A moment hierarchy for spins 1/2 on a fullerene cage of 12 pentagons and 7 hexagons

All 34 sites have spin s = 1/2. H = Σ J Sᵢ·Sⱼ over 51 bonds:
J = 1 on the path 1–2–…–34, 1–8, 1–34, 2–6, 3–33, 4–23, 5–13, 7–11, 9–29, 10–17, 12–16, 14–22, 15–19, 18–28, 20–27, 21–25, 24–32, 26–31, 30–34
It has 1.7×10¹⁰ states and 6 site symmetries. Enclose its ground-state energy E₀.

Bounds are rounded outwards (lower ones down, upper ones up). Gaps and percentages come from the printed bounds.

Luttinger–Tisza. As a matrix, J + diag(μ) ⪰ 0 for μ = 2.61 on {1,17,26}, 2.01 on {2,16,25}, 2.37 on {3,6,7,11,12,15,19,20,21,24,32,33}, 2.76 on {4,5,13,14,22,23}, 2.38 on {8,10,18,27,31,34}, 2.84 on {9,28,30} and 3 on {29}. Then H + ½Σ μSᵢ² is a sum of squares, and E₀ ≥ −½Σ μ s(s+1) = −½(3×2.61×0.75 + 3×2.01×0.75 + 12×2.37×0.75 + 6×2.76×0.75 + 6×2.38×0.75 + 3×2.84×0.75 + 3×0.75) ≥ −31.748. With s² instead, unentangled states have ⟨H⟩ ≥ −10.583.

Or split H into solvable pieces and their symmetry images, and add up the minima. S(A) sums the spins on the sites A:
  0.5 S₁·S(2,8,34) ≥ −0.5×(1/2)×(3/2 + 1) = −0.625; likewise S₁₇·S(10,16,18) and S₂₆·S(25,27,31)
  0.5 S₂·S(1,3,6) ≥ −0.5×(1/2)×(3/2 + 1) = −0.625; likewise S₁₆·S(12,15,17) and S₂₅·S(21,24,26)
  0.5 S₃·S(2,4,33) ≥ −0.5×(1/2)×(3/2 + 1) = −0.625 [6 images]
  0.5 S₄·S(3,5,23) ≥ −0.5×(1/2)×(3/2 + 1) = −0.625 [6 images]
  0.5 S₇·S(6,8,11) ≥ −0.5×(1/2)×(3/2 + 1) = −0.625 [6 images]
  0.5 S₈·S(1,7,9) ≥ −0.5×(1/2)×(3/2 + 1) = −0.625 [6 images]
  0.5 S₉·S(8,10,29) ≥ −0.5×(1/2)×(3/2 + 1) = −0.625; likewise S₂₈·S(18,27,29) and S₃₀·S(29,31,34)
  0.5 S₂₉·S(9,28,30) ≥ −0.5×(1/2)×(3/2 + 1) = −0.625
Pairs in several pieces get their full J: 2×0.5 = 1 on 1–2, 1–8, 2–3, 3–4, 3–33, 4–5, 4–23, 7–8, 7–11, 8–9, 9–29 (and pairs equivalent by symmetry). So E₀ ≥ −3×0.625 − 3×0.625 − 6×0.625 − 6×0.625 − 6×0.625 − 6×0.625 − 3×0.625 − 0.625 = −21.25. Luttinger–Tisza's optimum would make 0.5 S₂₉·S(9,28,30) ≈ −1.12, below its minimum.

Singlets on 1–34, 2–6, 3–33, 4–23, 5–13, 7–11, 8–9, 10–17, 12–16, 14–22, 15–19, 18–28, 20–27, 21–25, 24–32, 26–31, 29–30 give E₀ ≤ −17×0.75 = −12.75.

Matrix-product states of spin 0 keeping 10, 30, 100 and 300 multiplets (46 s) certify E₀ ≤ −16.085, −16.583, −16.827 and −16.881. From below, minimize ⟨H⟩ over moments that obey ⟨O†O⟩ ≥ 0 for O in a growing span of operators, and two commutator conditions that any ground state meets. Quadratics are Sᵢ·Sⱼ, Sᵢ×Sⱼ and the symmetric traceless tensors SᵢᵃSⱼᵇ. Gaps are relative to the best trial energy, −16.881:
  the identity and the 34 spins, which is Luttinger–Tisza with the best μ (104 moments, <0.1 s): E₀ ≥ −31.743, gap 88%
  + quadratics on the 51 bonds (728 moments, 0.6 s): E₀ ≥ −19.226, gap 14%
  + ⟨[H, Sᵢ·Sⱼ×Sₖ]⟩ = 0 on connected sites, where it needs no new moments (728 moments, 0.5 s): no equation qualifies yet, so no gain
  + ⟨[O†, [H, O]]⟩ ≥ 0 on bonds (747 moments, 0.8 s): E₀ ≥ −18.628, gap 10%
So −0.5479 ≤ E₀/34 ≤ −0.4965. Entanglement gains at least −10.583 + 16.881 = 6.298, and the enclosure's width, 1.747, is 28% of that.

The quadratics gain 12.517 in reaching −19.226. That bound barely changes without Sᵢ·Sⱼ, falls to −21.940 (22% of the gain lost) without Sᵢ×Sⱼ and barely changes without the tensors.

Uncertified mean ⟨Sᵢ·Sⱼ⟩ in the last relaxation (trial state in brackets), for 51 of the 561 pairs:
  distance 1: −0.369 (−0.152) on 3 pairs like 1–2, −0.366 (−0.420) on 6 pairs like 1–8, −0.340 (−0.367) on 6 pairs like 2–3, −0.363 (−0.255) on 6 pairs like 3–4, −0.377 (−0.387) on 6 pairs like 3–33, −0.377 (−0.283) on 3 pairs like 4–5, −0.380 (−0.482) on 3 pairs like 4–23
  distance 2: 0.074 (0.021) on 6 pairs like 1–3
  distance 3: −0.024 (−0.0002) on 6 pairs like 1–4
  distance 4: 0.029 (0.016) on 6 pairs like 1–12
The pieces' gap of 26% arises as the trial state's unrounded correlations give 0.5 S₁·S(2,8,34) ≈ −0.50 against −0.625, 0.5 S₂·S(1,3,6) ≈ −0.44 against −0.625, 0.5 S₃·S(2,4,33) ≈ −0.50 against −0.625, 0.5 S₄·S(3,5,23) ≈ −0.51 against −0.625, 0.5 S₇·S(6,8,11) ≈ −0.49 against −0.625, 0.5 S₈·S(1,7,9) ≈ −0.48 against −0.625, 0.5 S₉·S(8,10,29) ≈ −0.54 against −0.625 and 0.5 S₂₉·S(9,28,30) ≈ −0.54 against −0.625.

With ⟨H⟩ at most the trial energy, quadratics and commutators certify that in any ground state ⟨Sᵢ·Sⱼ⟩, averaged over the 3 pairs like 1–2, is in [−0.745, 0.218], which leaves its sign open. Likewise S(S+1) ≤ 50.5, so the total spin is at most 6.